A one-dimensional cluster A₃BC with contact forces

The real line holds three bosons A of mass 1, one particle B of mass 2 and one particle C of mass 1. H = Σpᵢ²/2mᵢ + Σgᵢⱼδ(xᵢ − xⱼ) over ten pairs (ħ = 1), where g(AA) = −4, g(AB) = −4, g(AC) = −1 and g(BC) = 1. Is A₃BC stable, and where is the bottom E of its spectrum?

Decimal bounds, including those on the margin of stability, are rounded outwards (lower ones down, upper ones up). Percentages come from the printed bounds.

A pair of reduced mass μ has the cusp exp(−κ|x|), with κ = −μg: κ(AA) = 4 × 1/2 = 2, κ(AB) = 4 × 2/3 = 8/3, κ(AC) = 1 × 1/2 = 1/2 and κ(BC) = −1 × 2/3 = −2/3. So A₂ is bound at −½ × 2 × 4 = −4, AB is bound at −½ × 8/3 × 4 = −16/3 and AC is bound at −½ × 1/2 × 1 = −1/4.

Hall–Post: the internal kinetic energy is the sum of the pairs' relative ones with weights (mᵢ + mⱼ)/6, and each weight divides that pair's energy. Dropping the BC repulsion leaves E ≥ −3 × 4/(1/3) − 3 × (16/3)/(1/2) − 3 × (1/4)/(1/3) = −281/4 = −70.2500.

Barta: E is at least the least Hψ/ψ of any positive ψ. The product ψ of the ten cusps cancels every δ, and decays in each gap at the rate a = Σκ of the pairs spanning it. With vᵢ = −∂ᵢ ln ψ/mᵢ, the ten orderings up to reflection have
ordering | a | v | Hψ/ψ = −Σ½mv² | probability, rounded to sum to 1
AAABC | 43/6, 31/3, 19/2, 5/6 | −43/6, −19/6, 5/6, 13/3, 5/6 | −301/6 | 0.1602
AAACB | 43/6, 31/3, 19/2, 22/3 | −43/6, −19/6, 5/6, 13/6, 11/3 | −281/6 | 0.0182
AABAC | 43/6, 31/3, 7, 5/6 | −43/6, −19/6, 5/3, 37/6, 5/6 | −317/6 | 0.2174
AABCA | 43/6, 31/3, 7, 43/6 | −43/6, −19/6, 5/3, −1/6, 43/6 | −355/6 | 0.0253
AACAB | 43/6, 31/3, 55/6, 22/3 | −43/6, −19/6, 7/6, 11/6, 11/3 | −93/2 | 0.0189
AACBA | 43/6, 31/3, 55/6, 43/6 | −43/6, −19/6, 7/6, 1, 43/6 | −1045/18 | 0.0193
ABAAC | 43/6, 55/6, 7, 5/6 | −43/6, −1, 13/6, 37/6, 5/6 | −871/18 | 0.2450
ABACA | 43/6, 55/6, 7, 43/6 | −43/6, −1, 13/6, −1/6, 43/6 | −985/18 | 0.0285
ACAAB | 43/6, 7, 55/6, 22/3 | −43/6, 1/6, −13/6, 11/6, 11/3 | −259/6 | 0.0278
BAAAC | 22/3, 55/6, 7, 5/6 | −11/3, −11/6, 13/6, 37/6, 5/6 | −221/6 | 0.2394
The least value, in AABCA, proves E ≥ −355/6 ≥ −59.1667. The probabilities go as 1/Πa, and averaging with their unrounded values gives E ≤ −47.3026.

The v need not be a gradient. Squaring ∂ᵢ + mᵢvᵢ proves E ≥ −max Σ½mv² whenever the separation speeds of two neighbours, before and after their exchange, add up to at least −2g: 8 for AA, 8 for AB, 2 for AC and −2 for BC. The optimum rounds to this, with v reversed and negated in mirror images.
ordering | v | Σ½mv²
AAABC | −7.12, −3.12, 0.88, 4.11, 1.13 | 48.13215
AAACB | −7.26, −3.26, 0.74, 2.6, 3.58 | 48.1378
AABAC | −6.9, −2.9, 1.17, 5.94, 1.5 | 48.1457
AABCA | −6.68, −2.68, 1.63, −0.18, 6.26 | 48.1693
AACAB | −7.14, −3.14, 1, 1.14, 4.07 | 48.1343
AACBA | −6.82, −2.82, 1.28, 1.09, 6.16 | 48.2125
ABAAC | −6.65, −1.73, 2.2, 6.2, 1.69 | 48.1722
ABACA | −6.47, −1.38, 2.31, 0.21, 6.72 | 48.10415
ACAAB | −7.06, −0.44, −2.58, 1.42, 4.33 | 48.1039
BAAAC | −4.62, −1.54, 2.46, 6.46, 1.84 | 48.1146
In AABAC, for instance, AA has 2 × 4 = 8, AB has 4.07 + 3.93 = 8 with ABAAC, BA has 4.77 + 3.23 = 8 with AAABC and AC has −4.44 + 6.44 = 2 with AABCA. Hence E ≥ −48.2125.

For an upper bound, let the rate in a gap depend freely on the two groups that it separates: a = 6.9 for A–A₂BC, 8.4 for B–A₃C, 1.4 for C–A₃B, 10.1 for A₂–ABC, 9.9 for AB–A₂C, 7.5 for AC–A₂B and 9.5 for BC–A₃.
ordering | probability | v | Σ½mv² | contacts Σga
AAABC | 0.1702 | −6.9, −3.2, 0.6, 4.05, 1.4 | 46.49 | −27.6 − 40.4 − 38 + 1.4 = −104.6
AAACB | 0.0284 | −6.9, −3.2, 0.6, 1.1, 4.2 | 47.35 | −27.6 − 40.4 − 9.5 + 8.4 = −69.1
AABAC | 0.2156 | −6.9, −3.2, 1.3, 6.1, 1.4 | 50.20 | −27.6 − 40.4 − 30 − 1.4 = −99.4
AABCA | 0.0437 | −6.9, −3.2, 1.3, 0.6, 6.9 | 54.60 | −27.6 − 40.4 + 7.5 − 6.9 = −67.4
AACAB | 0.0272 | −6.9, −3.2, 0.2, 1.5, 4.2 | 47.71 | −27.6 − 10.1 − 9.9 − 33.6 = −81.2
AACBA | 0.0331 | −6.9, −3.2, 0.2, 1.5, 6.9 | 55.00 | −27.6 − 10.1 + 9.9 − 27.6 = −55.4
ABAAC | 0.2199 | −6.9, −1.5, 2.4, 6.1, 1.4 | 48.52 | −27.6 − 39.6 − 30 − 1.4 = −98.6
ABACA | 0.0446 | −6.9, −1.5, 2.4, 0.6, 6.9 | 52.92 | −27.6 − 39.6 − 7.5 − 6.9 = −81.6
ACAAB | 0.0367 | −6.9, −0.6, −2.4, 1.5, 4.2 | 45.63 | −6.9 − 7.5 − 39.6 − 33.6 = −87.6
BAAAC | 0.1806 | −4.2, −1.5, 2.4, 6.1, 1.4 | 41.23 | −33.6 − 39.6 − 30 − 1.4 = −104.6
The unrounded entries give E ≤ −47.8742, and sums of 3, 8 and 24 such functions, with identical particles told apart and then symmetrized, give −47.9509, −47.9774 and −47.9877 (3.1 s).

Against E ≤ −47.9877, relative gaps are 46% for Hall–Post, 23% for Barta and 0.32% for the unrounded v, whose bound is −48.1436 (30 ms). Dropping the BC repulsion lowers that to −49.413. Uncertified, the optimum's multipliers (and the trial state) give probability 0.219 (0.218) to AABAC, 0.213 (0.218) to ABAAC and 0.174 (0.172) to AAABC, the trial state's three likeliest orderings, while ⟨δ⟩ is 3.62 (3.59) for AA, 4.18 (4.19) for AB, 1.27 (1.20) for AC and 1.04 (1.09) for BC.

The same bound on the fragments gives thresholds of at least −46.6594 for C + A₃B, at least −20.0454 for A + A₂BC, at least −19.8059 for AC + A₂B, at least −18.3438 for B + A₃C, −16 for BC + A₃, at least −10.3629 for AB + A₂C and at least −9.3693 for A₂ + ABC. So A₃BC is stable, by at least 1.3283, or about 2.8% of |E|.